Building Bazley's bound for ¹Σ⁺, ³Σ⁺ and ³Π in BHeH⁶⁺ (line with spacings R and 2R, R = 1 bohr)

Two electrons move in the continuum around fixed nuclei: H, B and He lie on a line in that order, with spacings R and 2R, where R = 1. In atomic units Ĥ = h₁ + h₂ + 1/r₁₂, with h = −∇²/2 − 1/r_H − 5/r_B − 2/r_He. Energies omit the nuclear repulsion, 5/1 + 10/2 + 2/3 ≈ 10.667. The point group is C∞v, of whose rotations about the z axis only multiples of 45° are used to sort the states. In each of the sectors ¹Σ⁺ (totally symmetric), ³Σ⁺ and ³Π (transforming like x), the levels are E₀ ≤ E₁ ≤ …, with each multiplet counted once. Which configurations carry the lower bound on E₀?

Bounds are rounded outwards (lower ones down, upper ones up). Gaps and percentages come from the printed numbers.

The states of h below −2.02 are counted by the eigenvalues above 1 of its Birman–Schwinger kernel. Expanding that in 1518 Sturmians, with a bound on the rest, shows that eigenvalue number 19 is at most 0.962, so there are only 18: 8×σ + 4×π + δ. Gaussian orbitals |i⟩ approximate those, and 6×σ + 3×π + δ more, marked °, allow for correlation. Bounds on their residuals prove h ≥ Σ eᵢ|i⟩⟨i| − 2.02(1 − P), where P projects on all 32. These are the main ones used below, with their radius about the centre of charge, their mean inverse distance from each kind of centre (which shows where they sit) and their e:

orbital | √⟨r²⟩ | ⟨1/r_H⟩ | ⟨1/r_B⟩ | ⟨1/r_He⟩ | e
1σ | 0.513 | 1.00 | 5.00 | 0.50 | −14.503
2σ | 1.22 | 1.29 | 1.20 | 0.69 | −5.490
3σ | 1.38 | 0.90 | 1.11 | 0.95 | −5.200
1π | 1.08 | 0.82 | 1.32 | 0.48 | −4.882
4σ | 1.5 | 0.49 | 0.92 | 1.53 | −4.326
2π | 1.8 | 0.55 | 0.65 | 0.65 | −3.057
5σ | 1.9 | 0.87 | 0.75 | 0.49 | −2.948
6σ | 2.5 | 0.71 | 0.69 | 0.32 | −2.596
3π | 2.3 | 0.58 | 0.68 | 0.37 | −2.594
4π | 2.4 | 0.47 | 0.50 | 0.57 | −2.105
9σ° | 1.8 | 0.69 | 1.07 | 0.56 | −1.379
5π° | 2.0 | 0.73 | 0.98 | 0.40 | −1.267
10σ° | 1.9 | 1.11 | 1.47 | 0.43 | −0.913
7π° | 0.89 | 1.00 | 3.23 | 0.49 | 3.868
14σ° | 0.81 | 1.23 | 6.66 | 0.55 | 6.659

Without repulsion a configuration has its bare energy, the sum of its e. A state with an electron outside P is only known to lie above −14.503 − 2.02 = −16.523, a ceiling on every bound from these orbitals. Bazley's projection restores part of the repulsion: by Cauchy–Schwarz, 1/r₁₂ is at least the operator that is (Q r₁₂ Q)⁻¹ on a set Q of configurations and 0 elsewhere, so that replacement lowers every level. A bound is set either by an eigenvalue of the matrix inside Q or by something left outside. Q starts from the lowest configuration. Each later step adds the lowest one outside if that holds the bound down, and otherwise the one that gains most at that step. The first few give a certificate: with their bare energies D on a diagonal and a rounded matrix M ≥ Q r₁₂ Q, completing squares in D + M⁻¹ − x leaves as many negative ones as there are eigenvalues below x. That is done with the exact M⁻¹ and shown rounded, without terms under 0.0005, and rounding M and x can leave it a little below the table's row for the same configurations. The conclusions use each table's last row, and not these short certificates.

¹Σ⁺ has 14·15/2 (σ⊗σ) + 7·8/2 (π⊗π) + 2·3/2 (δ⊗δ) = 136 configurations. From above, 128 correlated Gaussians give −26.0350, which leaves 2.9710 to recover from bare (1σ)².

added to Q | its bare energy | bound set by | E₀ ≥ | recovered
(1σ)² | −14.503 − 14.503 = −29.006 | Q's matrix | −26.721 | 76.9%
1σ 3σ | −14.503 − 5.200 = −19.703 | Q's matrix | −26.677 | 78.4%
1σ 14σ° | −14.503 + 6.659 = −7.844 | Q's matrix | −26.626 | 80.1%
1σ 4σ | −14.503 − 4.326 = −18.829 | Q's matrix | −26.585 | 81.5%
1σ 10σ° | −14.503 − 0.913 = −15.416 | Q's matrix | −26.557 | 82.4%
1σ 6σ | −14.503 − 2.596 = −17.099 | Q's matrix | −26.517 | 83.8%
1σ 9σ° | −14.503 − 1.379 = −15.882 | Q's matrix | −26.504 | 84.2%
all 136 |  | Q's matrix | −26.269 | 92.1%

For the first three, with x = −26.635:

rows of M | rows of M⁻¹, to four decimals | diagonal of D + M⁻¹ − x
0.439  −0.112  −0.072 | 2.3824  0.2100  0.3107 | 0.0114
−0.112  1.376  −0.071 | 0.2100  0.7497  0.1139 | 7.6817
−0.072  −0.071  0.600 | 0.3107  0.1139  1.7174 | 20.5084

The quadratic form is about 20.508(v₃ + 0.015v₁ + 0.006v₂)² + 7.681(v₂ + 0.027v₁)² + 0.0011v₁². Outside Q nothing is below 1σ 2σ at −19.993, so E₀ ≥ −26.635, against the table's −26.626.

³Σ⁺ has 14·13/2 (σ⊗σ) + 7·6/2 (π⊗π) + 2·1/2 (δ⊗δ) = 113 configurations. From above, 256 correlated Gaussians give −19.0865, which leaves 0.9065 to recover from bare 1σ 2σ.

added to Q | its bare energy | bound set by | E₀ ≥ | recovered
1σ 2σ | −14.503 − 5.490 = −19.993 | 1σ 3σ | −19.703 | 32.0%
1σ 3σ | −14.503 − 5.200 = −19.703 | Q's matrix | −19.161 | 91.8%
1σ 4σ | −14.503 − 4.326 = −18.829 | Q's matrix | −19.142 | 93.9%
1σ 5σ | −14.503 − 2.948 = −17.451 | Q's matrix | −19.131 | 95.1%
2σ 3σ | −5.490 − 5.200 = −10.690 | Q's matrix | −19.126 | 95.6%
1σ 9σ° | −14.503 − 1.379 = −15.882 | Q's matrix | −19.122 | 96.1%
1σ 10σ° | −14.503 − 0.913 = −15.416 | Q's matrix | −19.120 | 96.3%
all 113 |  | Q's matrix | −19.094 | 99.2%

For the first three, with x = −19.143:

rows of M | rows of M⁻¹, to four decimals | diagonal of D + M⁻¹ − x
1.132  −0.179  0.292 | 0.9342  0.0837  −0.1455 | 0.0842
−0.179  1.391  −0.349 | 0.0837  0.7661  0.1451 | 0.2061
0.292  −0.349  1.674 | −0.1455  0.1451  0.6530 | 0.9670

The quadratic form is about 0.967(v₃ − 0.150v₁ + 0.150v₂)² + 0.184(v₂ + 0.573v₁)² + 0.0018v₁². Outside Q nothing is below 1σ 5σ at −17.451, so E₀ ≥ −19.143, against the table's −19.142.

³Π has 14·7 (σ⊗π) + 7·2 (π⊗δ) = 112 configurations. From above, 256 correlated Gaussians give −18.2647, which leaves 1.1203 to recover from bare 1σ 1π.

added to Q | its bare energy | bound set by | E₀ ≥ | recovered
1σ 1π | −14.503 − 4.882 = −19.385 | Q's matrix | −18.402 | 87.7%
1σ 3π | −14.503 − 2.594 = −17.097 | Q's matrix | −18.374 | 90.2%
1σ 5π° | −14.503 − 1.267 = −15.770 | Q's matrix | −18.350 | 92.4%
1σ 7π° | −14.503 + 3.868 = −10.635 | Q's matrix | −18.340 | 93.3%
1σ 2π | −14.503 − 3.057 = −17.560 | Q's matrix | −18.334 | 93.8%
3σ 1π | −5.200 − 4.882 = −10.082 | Q's matrix | −18.329 | 94.3%
1σ 4π | −14.503 − 2.105 = −16.608 | Q's matrix | −18.325 | 94.6%
all 112 |  | Q's matrix | −18.279 | 98.7%

For the first three, with x = −18.351:

rows of M | rows of M⁻¹, to four decimals | diagonal of D + M⁻¹ − x
1.018  −0.285  −0.162 | 1.0609  0.1893  0.1611 | 0.0269
−0.285  2.036  −0.515 | 0.1893  0.5664  0.1928 | 1.8204
−0.162  −0.515  1.672 | 0.1611  0.1928  0.6731 | 3.2541

The quadratic form is about 3.254(v₃ + 0.050v₁ + 0.059v₂)² + 1.809(v₂ + 0.099v₁)² + 0.0011v₁². Outside Q nothing is below 1σ 2π at −17.560, so E₀ ≥ −18.351, against the table's −18.350.

Taking out of the full Q every configuration with an orbital of one symmetry lowers the bounds by:

orbitals | ¹Σ⁺ | ³Σ⁺ | ³Π
σ | 2.737 (to bare (1σ)²) | 0.899 (to bare 1σ 2σ) | 1.106 (to bare 1σ 1π)
π | 0.085 | 0.005 | 1.106 (to bare 1σ 1π)
δ | 0.001 | under 0.001 | 0.011

The full bounds took 21 s. In the vector that attains each (uncertified), the slack comes from the projected repulsion and from replacing h by e. Those two parts reach from the unrounded bound up to that vector's own true energy, and so need not add up to the gap to the Gaussians' upper bound. That gap is also given relative to the ionization energy (the ion's ground energy, from a separate trial function, less this level's upper bound: −14.502 + 26.035 = 11.533 for ¹Σ⁺, −14.502 + 19.086 = 4.584 for ³Σ⁺, −14.502 + 18.264 = 3.762 for ³Π).

sector | leading weights | true − projected repulsion | ⟨h₁ + h₂⟩ − bare | gap
¹Σ⁺ | (1σ)² 0.993, 1σ 3σ 0.0030, 1σ 4σ 0.0011 | 2.8865 − 2.6476 = 0.2389 | 0.0120 | 0.2340 (2.0%)
³Σ⁺ | 1σ 2σ 0.616, 1σ 3σ 0.319, 1σ 4σ 0.060 | 0.7272 − 0.7233 = 0.0039 | 0.0044 | 0.0075 (0.16%)
³Π | 1σ 1π 0.976, 1σ 3π 0.014, 1σ 2π 0.0042 | 1.0545 − 1.0442 = 0.0103 | 0.0055 | 0.0143 (0.38%)